Raising a lower bound a few operators at a time: one C–C π bond and two C–N π bonds of cyanoacetylene with its C1–C2–C3 angle at 180°

Cyanoacetylene (C₃HN, SMILES C#CC#N, with its heavy atoms numbered from the left), with its C1–C2–C3 angle set to 180°. It lies in the xy plane. Bond lengths in Å: C1–C2 1.20; C3–N 1.15. We keep 6 electrons in 6 delocalized RHF/6-31G orbitals, named by their main parts, and freeze the other 20. Filled in the mean field: 1 = π(C3–N) + π(C1–C2), 2 = πz(C3–N), 3 = π(C3–N) − π(C1–C2). Empty: 4 = π*(C1–C2) − π*(C3–N), 5 = πz*(C3–N), 6 = π*(C1–C2) + π*(C3–N).

Let a_p and b_p remove an up and a down electron from orbital p, and E_pq = a_p†a_q + b_p†b_q. Then H = Σ h_pq E_pq + ½ Σ (pq|rs) (E_pq E_rs − δ_qr E_ps) is defined by these rounded integrals, with h_pq = h_qp and (pq|rs) = (qp|rs) = (rs|pq). Any others are set to zero. That can drop small repulsion integrals, apart from their mean field, which we add to h. With that and the rounding, this H is only a model of the active space. Energies are in millihartree.
h11 = −2270, h22 = −2385, h33 = −1914, h44 = −1760, h55 = −2014, h66 = −1671, h13 = −248, h14 = 80, h16 = −11, h25 = 2, h34 = −202, h36 = −77, h46 = 299
(11|11) = 396, (11|22) = 395, (11|33) = 333, (11|44) = 356, (11|55) = 411, (11|66) = 394, (22|22) = 516, (22|33) = 295, (22|44) = 336, (22|55) = 524, (22|66) = 368, (33|33) = 363, (33|44) = 355, (33|55) = 308, (33|66) = 362, (44|44) = 373, (44|55) = 356, (44|66) = 380, (55|55) = 556, (55|66) = 394, (66|66) = 423
(12|12) = 14, (13|13) = 122, (14|14) = 84, (15|15) = 11, (16|16) = 70, (23|23) = 7, (24|24) = 8, (25|25) = 157, (26|26) = 8, (34|34) = 91, (35|35) = 6, (36|36) = 78, (45|45) = 10, (46|46) = 147, (56|56) = 12
(11|13) = 52, (11|14) = −28, (11|16) = 7, (11|25) = 15, (11|34) = 43, (11|36) = 34, (11|46) = −63, (22|13) = 120, (22|14) = 4, (22|16) = 4, (22|25) = −31, (22|34) = 75, (22|36) = 4, (22|46) = −133, (33|13) = −34, (33|16) = −14, (33|34) = −9, (33|36) = 8, (33|46) = 36, (44|14) = 4, (44|16) = −5, (44|25) = −4, (55|13) = 116, (55|14) = −4, (55|16) = 6, (55|25) = −21, (55|34) = 76, (55|36) = 10, (55|46) = −137, (66|13) = 8, (66|14) = −37, (66|16) = 4, (66|25) = 28, (66|34) = 23, (66|36) = 44, (66|46) = −16
(12|23) = 9, (12|45) = −11, (12|56) = 12, (13|14) = 26, (13|16) = 7, (13|25) = −40, (13|34) = 60, (13|36) = −24, (13|46) = −128, (14|16) = −30, (14|25) = −79, (14|36) = −75, (14|46) = −15, (15|24) = −9, (15|26) = 10, (15|35) = 7, (16|25) = 63, (16|34) = −51, (16|36) = 8, (16|46) = −9, (23|45) = −8, (23|56) = 8, (24|26) = −7, (24|35) = −6, (25|34) = −48, (25|36) = 60, (25|46) = 34, (26|35) = 6, (34|36) = 17, (34|46) = −70, (36|46) = 14, (45|56) = −10

E₀ is the lowest energy of this finite-basis H for 6 electrons with total spin 0. ⟨H⟩ is linear in the moments γ_pq = ⟨E_pq⟩ and Γ(pq|rs) = ⟨E_pq E_rs⟩ − δ_qr γ_ps, the spin-free one- and two-electron reduced density matrices (RDMs). As H is real, we can take the state to be real, with γ_pq = γ_qp and Γ(pq|rs) = Γ(rs|pq) = Γ(qp|sr). Minimizing ⟨H⟩ over all values of the moments that meet a chosen set of necessary conditions is a semidefinite program, and gives a lower bound (the variational 2-RDM method, or bootstrap).

Our operators are the excitations E_pq, the triplet excitations M_pq = √6 b_p†a_q, the singlet pairs S_pq = b_q a_p + b_p a_q, the triplet pairs T_pq = √6 a_q a_p, the hole pairs S† and T†, and c_p = √2 a_p and c†. The square roots only clear fractions. Averaging a state over all directions of its spin leaves γ and Γ unchanged, so we always do so, for trial states too. Then γ and Γ determine the averages of our operators' products. Normal ordering gives
⟨E_pq†E_rs⟩ = δ_pr γ_qs + Γ(qp|rs)
⟨M_pq†M_rs⟩ = 3δ_pr γ_qs − Γ(qp|rs) − 2Γ(qs|rp)

The N-representability conditions that we impose are:
- Sum rules, two for the number of electrons and one for the total spin: Σ γ_pp = 6, Σ_r Γ(pq|rr) = 5γ_pq and Σ_r Γ(pr|rq) = −γ_pq.
- Box bounds: 0 ≤ γ_pp ≤ 2, 0 ≤ Γ(pp|qq) ≤ 4, and any other γ is within ±1 and Γ within ±2.
- ⟨A†A⟩ ≥ 0 for each single operator A above.
- The square O†O has ⟨O†O⟩ ≥ 0 for every real combination O of the operators in a chosen basis, so that their moment matrix ⟨A†B⟩ is positive semidefinite. It has a block for each type of operator, and the constant 1 counts as type E. Complete blocks give the P (S, T), Q (S†, T†) and G (E, M) conditions.

This H is small enough to diagonalize, so we do that first. To make a trial state, we take the main kets of the exact lowest state, and optimize and round their amplitudes. This trial state, which we don't normalize, gives an upper bound. In its kets, pq creates the singlet pair a_p†b_q† + a_q†b_p†, and pp creates a_p†b_p†.
ψ = 200|11 22 33⟩ − 29|11 22 44⟩ − 27|11 33 55⟩ − 15|22 33 44⟩ − 12|13 22 46⟩ − 12|22 33 66⟩ − 11|11 22 66⟩ + 7|14 25 33⟩ − 6|11 22 46⟩ + 5|11 25 34⟩ − 5|11 25 36⟩ + 5|11 44 55⟩ − 5|16 25 33⟩ + 5|22 44 66⟩ + 4|14 22 36⟩ + 4|22 33 46⟩ + 4|33 44 55⟩ − 3|11 23 45⟩ − 3|12 33 45⟩ + 3|12 33 56⟩ + 3|13 46 55⟩ + 3|33 55 66⟩ + 2|11 23 56⟩ + 2|11 55 66⟩ − 2|22 33 55⟩ − 2|33 46 55⟩ + |11 33 46⟩ + |13 22 55⟩ − |13 44 55⟩ − |14 25 66⟩ + |16 25 44⟩ + |25 36 44⟩
Its energy is U ≈ −8162.368, and its correlation energy, counted from its first ket, is 105. The orbitals hold 1.95, 1.94, 1.92, 0.09, 0.06 and 0.04 electrons. By the gap we mean U minus the lower bound, and by a gain or loss a rise or fall of the lower bound. We also solve with complete blocks beforehand, and use that bound and E₀ to judge our progress and decide when to stop.

We start from 72 operators, and add 12 by a quick search that, after each solve, takes the candidate with the highest estimated gain per operator. That gives this basis:
Complete blocks: S, S†, T, T†
Block E: E13, E14, E16, E25, E31, E34, E36, E41, E43, E46, E52, E63
The bound is then −8209.5.

At each step we look for single operators or small groups that would rule out the current minimizer, and shortlist them, mainly by cheap estimates that use ψ. We try each candidate by solving again, and keep the one that raises the bound most per operator. Those that we show or work through are picked afterwards: the winner, and a sample that favours large gains and violations. Choices are made before rounding, and ties or very near ties are broken arbitrarily. Gains, losses and computed bounds follow from the rounded gaps, so a very small gain or loss shows as zero. Moments, matrix entries, weights and other diagnostics are each rounded from unrounded values, so they can disagree in the last digits, or show as zero when small. Numbers are computed in floating point unless they are called proved. Proved bounds are rounded outwards, and the windows between them come from the printed numbers, as do percentages. By the minimizer we mean the optimal moments, taken near their analytic centre if they aren't unique.

If a square averages to −v at the minimizer, forcing it up to zero should raise the bound by about kv²/2, where k is its stiffness. A new operator often gains more than that, since it allows other squares too. One extra solve gives the stiffness of every square: 1/k = gᵀ(∇²Φ)⁻¹g, where g is the gradient of that average with respect to the independent moments, and Φ = −μ Σ log det is the interior-point solver's barrier, summed over the blocks and scalar inequalities, at the central path's point with μ = gap/200.

Step 1. The gap is 47.1. We try 16 candidates, and show 9.
(a) The minimizer has Γ(16|25) = −0.35 (−0.13 in ψ; coefficient 126 in ⟨H⟩, counting every term with this moment) and Γ(16|16) = −0.42 (−0.12 in ψ; coefficient 70 in ⟨H⟩). For A = E16, B = E25, C = E61 and D = E52,
⟨A†A⟩ = γ66 + Γ(16|61) = 0.15
⟨A†B⟩ = Γ(16|52) = 0.030, ⟨B†B⟩ = γ55 + Γ(25|52) = 0.14
⟨A†C⟩ = Γ(16|16) = −0.42, ⟨B†C⟩ = Γ(16|25) = −0.35, ⟨C†C⟩ = γ11 + Γ(16|61) = 1.84
⟨A†D⟩ = Γ(16|25) = −0.35, ⟨B†D⟩ = Γ(25|25) = −0.34, ⟨C†D⟩ = Γ(16|52) = 0.03, ⟨D†D⟩ = γ22 + Γ(25|52) = 1.86
So O = A + 0.9B + 0.4C + 0.3D has ⟨O†O⟩ = −0.20, against 0.22 in ψ.
Adding E61 would give the enlarged matrix the lowest eigenvalue −0.13, whose eigenvector's square has stiffness 450, which suggests a gain of 3.8. It gains 13.6.
(b) The minimizer has Γ(25|66) = −0.146 (0.00 in ψ; coefficient 56 in ⟨H⟩), γ22 = 1.86, γ55 = 0.139, γ66 = 0.167, Γ(25|25) = −0.343, Γ(25|52) = 0.000 and Γ(66|66) = 0.133. For O = E25 + 0.6 E66 + 0.2 E52,
⟨O†O⟩ = [γ55 + Γ(25|52)] + 0.36[γ66 + Γ(66|66)] + 0.04[γ22 + Γ(25|52)] + 1.44Γ(25|66) + 0.4Γ(25|25) = 0.139 + 0.108 + 0.074 − 0.210 − 0.137 = −0.026, against 0.066 in ψ.
Adding E66 would give eigenvalue −0.11 and stiffness 300, so we expect 1.8. It gains 4.5.
Gains from other candidates: E22 → 0.5; E22 and E33 → 2.2; E22, E33 and E64 → 7.6; E33 → 0.1; E64 → 6.3; E64 and E66 → 8.9; M21, M23 and M26 → 0.3.
We keep E61.

The dual solution is a certificate: it writes ⟨H⟩ as the bound plus nonnegative terms, such as weighted squares. A term's slack is its value in ψ, so the slacks add up to the gap and show where the bound, or ψ, falls short. In a tight certificate, an operator's square can therefore have a large weight only if the operator nearly annihilates ψ. A certificate's split into squares isn't unique, so squares that we quote in different places can come from different splits.

Step 2. The gap is 33.5. We try 16 candidates, and show 9.
Slack in each block or other part of the certificate, leaving out any that rounds to zero: E 10.3, S 6.0, S† 11.1, T 4.1, T† 2.0.
(a) The minimizer has γ33 = 1.75 (1.92 in ψ) and Γ(13|46) = 0.13 (0.06 in ψ; coefficient −256 in ⟨H⟩). For A = E13, B = E46, C = E64 and D = E31,
⟨A†A⟩ = γ33 + Γ(13|31) = 0.09
⟨A†B⟩ = Γ(13|64) = 0.080, ⟨B†B⟩ = γ66 + Γ(46|64) = 0.16
⟨A†C⟩ = Γ(13|46) = 0.132, ⟨B†C⟩ = Γ(46|46) = −0.037, ⟨C†C⟩ = γ44 + Γ(46|64) = 0.24
⟨A†D⟩ = Γ(13|13) = 0.01, ⟨B†D⟩ = Γ(13|46) = 0.13, ⟨C†D⟩ = Γ(13|64) = 0.08, ⟨D†D⟩ = γ11 + Γ(13|31) = 0.22
So O = A − 0.8B − 0.7C + 0.5D has ⟨O†O⟩ = −0.14, against 0.014 in ψ.
Adding E64 would give eigenvalue −0.11 and stiffness 550, so we expect 3.3. It gains 7.9.
(b) The minimizer has Γ(34|55) = −0.073 (0.00 in ψ; coefficient 152 in ⟨H⟩), Γ(33|55) = 0.180 (0.10 in ψ), Γ(44|55) = 0.10 (0.02 in ψ), γ55 = 0.128, Γ(35|53) = −0.01, Γ(35|54) = −0.05 and Γ(45|54) = 0.00. For O = M35 − 0.7 M45,
⟨O†O⟩ = [3γ55 − 2Γ(33|55) − Γ(35|53)] + 0.49[3γ55 − 2Γ(44|55) − Γ(45|54)] + 1.4[2Γ(34|55) + Γ(35|54)] = 0.034 + 0.090 − 0.274 = −0.150, against 0.091 in ψ.
Adding M35 and M45 would give eigenvalue −0.10 and stiffness 42, so we expect 0.2. They gain 0.3.
Gains from other candidates: E22 → 0.8; E22, E33 and E64 → 10.1; E22, E64 and E66 → 11.4; E26 and E56 → 0.4; E33 → 0.3; E66 → 6.2; M15, M35 and M45 → 0.5.
We keep E64.

Step 3. The gap is 25.55. We try 13 candidates, and show 6.
(a) The minimizer has Γ(25|66) = −0.08 (0.00 in ψ; coefficient 56 in ⟨H⟩). For A = E25, B = E66, C = E52 and D = E41,
⟨A†A⟩ = γ55 + Γ(25|52) = 0.107
⟨A†B⟩ = Γ(25|66) = −0.076, ⟨B†B⟩ = γ66 + Γ(66|66) = 0.156
⟨A†C⟩ = Γ(25|25) = −0.323, ⟨B†C⟩ = Γ(25|66) = −0.076, ⟨C†C⟩ = γ22 + Γ(25|52) = 1.90
⟨A†D⟩ = Γ(14|25) = 0.203, ⟨B†D⟩ = Γ(14|66) = 0.02, ⟨C†D⟩ = Γ(14|52) = −0.07, ⟨D†D⟩ = γ11 + Γ(14|41) = 1.85
So O = A + 0.5B + 0.2C − 0.1D has ⟨O†O⟩ = −0.020, against 0.048 in ψ.
Adding E66 would give eigenvalue −0.054 and stiffness 760, so we expect 1.1. It gains 3.32.
(b) The minimizer has Γ(34|55) = −0.088 (0.00 in ψ; coefficient 152 in ⟨H⟩), Γ(44|55) = 0.104 (0.02 in ψ), γ55 = 0.105, Γ(33|55) = 0.142, Γ(35|53) = −0.04, Γ(35|54) = 0.004 and Γ(45|54) = −0.01. For O = M35 − 0.9 M45,
⟨O†O⟩ = [3γ55 − 2Γ(33|55) − Γ(35|53)] + 0.81[3γ55 − 2Γ(44|55) − Γ(45|54)] + 1.8[2Γ(34|55) + Γ(35|54)] = 0.071 + 0.095 − 0.310 = −0.144, against 0.14 in ψ.
Adding M35 and M45 would give eigenvalue −0.081 and stiffness 53, so we expect 0.17. They gain 0.24.
Gains from other candidates: E22 → 0.36; E22, E33 and E44 → 4.83; E22, E33 and E55 → 6.31; E55 → 2.24.
We keep E66.

Step 4. The gap is 22.23. We try 13 candidates, and show 7.
Slack by part: E 5.8, S 7.1, S† 5.7, T 1.7, T† 1.9.
Terms with most slack, taking at most one from each block: the square of E25 − 0.68 E14 + 0.57 E16 + 0.55 E36 + … with weight 142 has 4.1; the square of S26 − 0.85 S24 + 0.5 S35 + 0.42 S15 + … with weight 20 has 2.3.
(a) The minimizer has Γ(22|46) = 0.09 (0.00 in ψ; coefficient −266 in ⟨H⟩) and Γ(22|66) = 0.15 (0.08 in ψ). For A = M26, B = M24 and C = M23,
⟨A†A⟩ = 3γ66 − 2Γ(22|66) − Γ(26|62) = 0.02
⟨A†B⟩ = 3γ46 − 2Γ(22|46) − Γ(24|62) = −0.13, ⟨B†B⟩ = 3γ44 − 2Γ(22|44) − Γ(24|42) = 0.10
⟨A†C⟩ = 3γ36 − 2Γ(22|36) − Γ(23|62) = −0.13, ⟨B†C⟩ = 3γ34 − 2Γ(22|34) − Γ(23|42) = −0.09, ⟨C†C⟩ = 3γ33 − 2Γ(22|33) − Γ(23|32) = 0.18
So O = A + 0.7B + 0.6C has ⟨O†O⟩ = −0.28, against 0.060 in ψ.
Adding M23, M24 and M26 would give eigenvalue −0.15 and stiffness 53, so we expect 0.60. They gain 0.51.
(b) The minimizer has Γ(22|46) = 0.09 (0.00 in ψ; coefficient −266 in ⟨H⟩) and Γ(46|64) = −0.05 (0.02 in ψ; coefficient 147 in ⟨H⟩). For A = E46, B = E33, C = E22 and D = E55,
⟨A†A⟩ = γ66 + Γ(46|64) = 0.032
⟨A†B⟩ = Γ(33|46) = −0.029, ⟨B†B⟩ = γ33 + Γ(33|33) = 3.63
⟨A†C⟩ = Γ(22|46) = 0.088, ⟨B†C⟩ = Γ(22|33) = 3.567, ⟨C†C⟩ = γ22 + Γ(22|22) = 3.76
⟨A†D⟩ = Γ(46|55) = 0.025, ⟨B†D⟩ = Γ(33|55) = 0.141, ⟨C†D⟩ = Γ(22|55) = 0.00, ⟨D†D⟩ = γ55 + Γ(55|55) = 0.15
So O = A + 0.6B − 0.54C − 0.5D has ⟨O†O⟩ = −0.078, against 0.089 in ψ.
Adding E22, E33 and E55 would give eigenvalue −0.13 and stiffness 310, so we expect 2.6. They gain 5.51, and separately they gain 0.16, 0.11 and 1.52.
Gains from other candidates: E22 and E33 → 2.75; E22, E33 and E44 → 3.97; E44 → 0.89; E55 → 1.52; M24 and M26 → 0.07.
We keep E22, E33 and E55. The sum E22 + E55 counts the electrons in πz(C3–N) and πz*(C3–N) together, and that number fluctuates much less than its parts: its variance is 0.00073 in ψ, against 0.092 for E22 alone. The new certificate has E22 in the square of E46 − 0.89 E13 − 0.8 E34 + 0.65 E64 − 0.49 E55 − 0.43 E22 + …, with weight 39, and its cross terms with E22 supply −55 of the coefficient −266 of Γ(22|46) in ⟨H⟩.

Step 5. The gap is 16.72. We try 12 candidates, and show 7.
The off-diagonal moments that lower the minimizer's energy most, relative to ψ, are Γ(14|36) = 0.28 (0.19 in ψ; coefficient −150 in ⟨H⟩), Γ(25|25) = −0.34 (−0.27 in ψ; coefficient 157 in ⟨H⟩), Γ(16|16) = −0.22 (−0.12 in ψ; coefficient 70 in ⟨H⟩) and Γ(46|64) = −0.02 (0.02 in ψ; coefficient 147 in ⟨H⟩).
add | lowest eigenvector of the enlarged matrix | eigenvalue −v | eigenvector's square in ψ | k | kv²/2 | gain
1 | 0.4 E16 − 0.3 E36 + 0.3 E22 − 0.6 + … | −0.0066 | 0.0063 | 20000 | 0.44 | 0.68
E15, E24, E35 | 0.7 E15 + 0.6 E35 − 0.4 E24 | −0.034 | 0.0045 | 2000 | 1.2 | 1.58
E15, E26, E35 | 0.7 E15 + 0.6 E35 + 0.4 E26 | −0.033 | 0.0041 | 2300 | 1.3 | 1.58
E24, E26 | 0.8 E26 − 0.6 E24 | −0.027 | 0.0045 | 2600 | 0.95 | 1.29
E44 | 0.6 E16 − 0.4 E44 + 0.3 E22 − 0.3 E33 + … | −0.017 | 0.013 | 2000 | 0.29 | 0.98
M22, M46, M64 | 0.7 M46 + 0.6 M22 + 0.4 M64 | −0.074 | 0.033 | 280 | 0.77 | 0.73
M22, M55 | 0.7 M55 + 0.7 M22 | −0.033 | 0.0085 | 390 | 0.21 | 0.28
We keep E44.

Step 6. The gap is 15.74. We try 12 candidates, and show 10.
Slack by part: E 4.2, S 4.8, S† 3.8, T 1.5, T† 1.4.
Terms with most slack: the square of E25 − 0.61 E14 + 0.49 E36 + 0.45 E16 + … with weight 184 has 2.7; the square of S15 + 0.79 S35 + 0.7 S26 − 0.45 S24 + … with weight 16 has 1.8; the square of S24† − 0.85 S26† + 0.16 S15† + 0.13 S12† + … with weight 20 has 1.2.
(a) The minimizer has Γ(24|62) = 0.042 (0.00 in ψ; coefficient −14 in ⟨H⟩), γ44 = 0.095, γ46 = −0.005, γ66 = 0.054, Γ(24|42) = −0.080 and Γ(26|62) = −0.054. For O = E26 − 0.8 E24,
⟨O†O⟩ = [γ66 + Γ(26|62)] + 0.64[γ44 + Γ(24|42)] − 1.6[γ46 + Γ(24|62)] = 0.000 + 0.010 − 0.059 = −0.049, against 0.0075 in ψ.
Adding E24 and E26 would give eigenvalue −0.030 and stiffness 3200, so we expect 1.4. They gain 1.60, though neither helps alone.
(b) The minimizer has Γ(55|55) = 0.064 (0.038 in ψ), γ22 = 1.925 (1.942 in ψ), Γ(25|52) = 0.027 (0.015 in ψ; coefficient 157 in ⟨H⟩), γ55 = 0.075, Γ(22|22) = 1.914 and Γ(22|55) = 0.027. For O = M22 + M55,
⟨O†O⟩ = [3γ22 − 3Γ(22|22)] + [3γ55 − 3Γ(55|55)] − 2[Γ(22|55) + 2Γ(25|52)] = 0.033 + 0.033 − 0.162 = −0.096, against 0.017 in ψ.
Adding M22 and M55 would give eigenvalue −0.047 and stiffness 480, so we expect 0.53. They gain 0.73.
(c) The minimizer has Γ(24|62) = 0.04 (0.00 in ψ; coefficient −14 in ⟨H⟩) and Γ(15|53) = −0.030 (0.002 in ψ; coefficient 14 in ⟨H⟩). For A = E26, B = E15, C = E24 and D = E35,
⟨A†A⟩ = γ66 + Γ(26|62) = 0
⟨A†B⟩ = Γ(15|62) = −0.012, ⟨B†B⟩ = γ55 + Γ(15|51) = 0
⟨A†C⟩ = γ46 + Γ(24|62) = 0.037, ⟨B†C⟩ = Γ(15|42) = 0.015, ⟨C†C⟩ = γ44 + Γ(24|42) = 0.02
⟨A†D⟩ = Γ(26|53) = −0.012, ⟨B†D⟩ = Γ(15|53) = −0.030, ⟨C†D⟩ = Γ(24|53) = 0.012, ⟨D†D⟩ = γ55 + Γ(35|53) = 0.02
So O = A + 0.9B − 0.9C + 0.7D has ⟨O†O⟩ = −0.16, against 0.013 in ψ.
Adding E15, E24, E26 and E35 would give eigenvalue −0.052 and stiffness 4300, so we expect 5.8. They gain 3.91.
Gains from other candidates: the constant → 0.59; E11 → 0.59; E15, E24 and E26 → 2.27; E15 and E35 → 0.99; M16, M34, M43 and M61 → 0.48; M22, M46 and M64 → 0.68; M25 and M52 → 0.39.
We keep E15, E24, E26 and E35. Since E24 puts an electron into the nearly full πz(C3–N), it nearly annihilates ψ, and its square averages to only 0.0041 there. The new certificate has E24 in the square of E26 − 0.95 E24 + 0.54 E15 + 0.4 E35, with weight 36.

Step 7. The gap is 11.83. We try 21 candidates, and show 8.
add | eigenvector | −v | in ψ | k | kv²/2 | gain
1 | 0.6 E25 − 0.2 E14 + 0.2 E36 + 0.6 + … | −0.0061 | 0.0036 | 38000 | 0.71 | 0.96
E11 | 0.7 E25 + 0.4 E11 − 0.3 E33 + 0.2 E36 + … | −0.022 | 0.017 | 1600 | 0.39 | 0.96
E12 | E15 − 0.3 E12 + 0.1 E35 + 0.04 E26 + … | −0.0040 | 0.0075 | 1900 | 0.02 | 0.08
E12, E23, E65 | 0.8 E15 − 0.4 E12 + 0.4 E26 − 0.2 E65 + … | −0.0083 | 0.0093 | 1400 | 0.05 | 0.18
E32 | 0.7 E15 + 0.6 E35 + 0.2 E32 + 0.03 E26 + … | −0.0035 | 0.0077 | 4200 | 0.03 | 0.08
E51 | 0.8 E26 + 0.5 E15 + 0.4 E35 + 0.07 E51 + … | −0.0083 | 0.011 | 1400 | 0.05 | 0.24
E53 | 0.6 E26 + 0.6 E24 − 0.4 E15 − 0.06 E53 + … | −0.0068 | 0.0080 | 530 | 0.01 | 0.07
M22, M55 | 0.7 M22 + 0.7 M55 | −0.022 | 0.0087 | 440 | 0.11 | 0.12
We keep the constant.

Step 8. The gap is 10.87. We try 25 candidates.
Terms with most slack: the square of E25 − 0.62 E14 + 0.51 E36 + 0.5 E16 + … with weight 201 has 1.8; the square of T26 + 0.94 T15 + 0.78 T35 − 0.63 T24 + … with weight 12 has 0.8.
As a check, we then solve for each operator not yet in block E, with these gains: E11 → 0.00; E12 → 0.00; E21 → 0.01; E23 → 0.00; E32 → 0.01; E42 → 0.11; E45 → 0.00; E51 → 0.28; E53 → 0.07; E54 → 0.01; E56 → 0.01; E62 → 0.13; E65 → 0.00.
The best of these is also the best of our candidates. We keep E51, which moves an electron from π(C3–N) + π(C1–C2) to πz*(C3–N).

Step 9. The gap is 10.59. We try 23 candidates, and show 4.
Gains from some candidates: E12, E21 and E56 → 0.02; E21, E23, E54 and E56 → 0.21; M16, M34, M43 and M61 → 0.30; M25, M52 and M61 → 0.13.
A larger group can help where its members can't. So when progress is slow, we may also add many of a block's operators at once, and repeatedly drop those that the certificate needs least. Of the groups along the way that are small enough for one step (never over 14) and keep over 15% of the gain that the pruning starts with, we take the one that gains most per operator. Blocks that are hardly violated or lack fewer than four operators are left out. A dash means that the operators added gain too little to be worth pruning, or that pruning left no such group.
block | lowest eigenvalue if complete | missing operators | gain from all | group left by pruning | its gain | per operator
E | −0.030 | 12 | 0.88 | E11, E12, E21, E23, E32, E45, E54, E56, E65 | 0.76 | 0.084
M | −0.16 | 36 | 2.75 | M14, M16, M25, M34, M36, M41, M43, M52, M61, M63 | 1.56 | 0.16
We keep M14, M16, M25, M34, M36, M41, M43, M52, M61 and M63.

Step 10. The gap is 9.03. We try 28 candidates, and show 7.
Gains from some candidates: E21 → 0.02; E42 → 0.10; M11 → 0.04; M22 → 0.07; M22 and M55 → 0.37; M31 → 0.04; M44 → 0.18.
We again try pruning whole blocks.
block | lowest eigenvalue if complete | missing operators | gain from all | group left by pruning | its gain | per operator
E | −0.043 | 12 | 2.44 | E21, E23, E54, E56 | 1.06 | 0.27
M | −0.055 | 26 | 1.19 | M35, M44 | 0.18 | 0.090
We keep E21, E23, E54 and E56.

Step 11. The gap is 7.97. We try 22 candidates, and show 7.
Terms with most slack: the square of E25 − 0.62 E14 + 0.5 E16 + 0.5 + … with weight 199 has 2.0; the square of S66 + 0.72 S44 − 0.7 S46 + 0.68 S55 + … with weight 13 has 0.45.
(a) The minimizer has Γ(35|56) = −0.017 (0.000 in ψ; coefficient 0 in ⟨H⟩) and Γ(22|36) = −0.028 (0.000 in ψ; coefficient 8 in ⟨H⟩). For A = M55, B = M22 and C = M36,
⟨A†A⟩ = 3γ55 − 3Γ(55|55) = 0.061
⟨A†B⟩ = −Γ(22|55) − 2Γ(25|52) = −0.061, ⟨B†B⟩ = 3γ22 − 3Γ(22|22) = 0.059
⟨A†C⟩ = −2Γ(35|56) − Γ(36|55) = 0.033, ⟨B†C⟩ = −Γ(22|36) − 2Γ(23|62) = 0.015, ⟨C†C⟩ = 3γ66 − 2Γ(33|66) − Γ(36|63) = 0.06
So O = A + 0.9B − 0.6C has ⟨O†O⟩ = −0.035, against 0.033 in ψ.
Adding M22 and M55 would give eigenvalue −0.043 and stiffness 480, so we expect 0.44. They gain 0.44, and separately they gain 0.02 and 0.10.
(b) The minimizer has Γ(12|54) = 0.052 (0.034 in ψ; coefficient −22 in ⟨H⟩) and Γ(15|54) = 0.011 (0.000 in ψ; coefficient 0 in ⟨H⟩). For A = E12, B = E15, C = E45 and D = E65,
⟨A†A⟩ = γ22 + Γ(12|21) = 0.051
⟨A†B⟩ = γ25 + Γ(12|51) = −0.003, ⟨B†B⟩ = γ55 + Γ(15|51) = 0.004
⟨A†C⟩ = Γ(12|54) = 0.052, ⟨B†C⟩ = Γ(15|54) = 0.011, ⟨C†C⟩ = γ55 + Γ(45|54) = 0.062
⟨A†D⟩ = Γ(12|56) = −0.029, ⟨B†D⟩ = Γ(15|56) = −0.001, ⟨C†D⟩ = Γ(45|56) = −0.002, ⟨D†D⟩ = γ55 + Γ(56|65) = 0.06
So O = A + B − 0.9C + 0.4D has ⟨O†O⟩ = −0.027, against 0.026 in ψ.
Adding E12, E45 and E65 would give eigenvalue −0.029 and stiffness 1600, so we expect 0.67. They gain 1.02, and separately they gain 0.30, 0.19 and 0.23.
Gains from other candidates: E12 → 0.30; E12 and E45 → 0.66; E42 → 0.11; E65 → 0.23; M55 → 0.10.
We keep E12, E45 and E65. Since E65 takes an electron from the nearly empty πz*(C3–N), it nearly annihilates ψ, and its square averages to only 0.057 there. The new certificate has E65 in the square of E56 + 0.82 E21 − 0.8 E12 − 0.51 E65 + …, with weight 16, and its cross terms with E65 supply 13 of the coefficient 24 of Γ(12|56) in ⟨H⟩.

At step 8 we also tried adding many operators at once and pruning them, but got no better small group. With 30 operators added, the bound is −8169.32 and the gap is 6.95. We stop here, because little is left to gain in this way.

To judge what completing one block would gain, we can add up kv²/2 over the negative eigenvectors that it would have at the last minimizer:
block | lowest eigenvalue | Σ kv²/2 | gain
E | −0.0078 | 0.10 | 0.36
M | −0.042 | 0.36 | 0.63
Completing every block, which gives all of P, Q and G, would leave a gap of 5.94. Adding the T1 and T2 conditions as well, ⟨O†O + OO†⟩ ≥ 0 for every cubic O, would leave 2.191.

The sum-of-squares certificate for the conditions that we chose, rounded to rational numbers and verified in exact arithmetic, proves E₀ ≥ −8169.33. These are some of its main squares:
weight | operator | slack
269 | E25 − 0.3 E14 + 0.26 E16 + 0.33 + … | 1.6
99 | E16 − 0.49 E14 − 0.36 E34 + 0.32 + … | 0.6
87 | E46 − 0.73 E13 − 0.6 E31 − 0.58 E34 + … | 0.3
60 | E14 − 0.88 E36 − 0.39 E34 − 0.6 + … | 0.4
25 | M25 + 0.55 M16 − 0.41 M14 + 0.35 M36 + … | 0.1
20 | M36 + 0.85 M34 − 0.73 M16 − 0.7 M14 + … | 0.2

With the trial state, we have proved −8169.33 ≤ E₀ ≤ −8162.36, a window of 6.97, or 6.6% of ψ's correlation energy. Our earlier diagonalization gave E₀ ≈ −8163.77, so the lower bound is off by 5.56 and the upper by 1.41.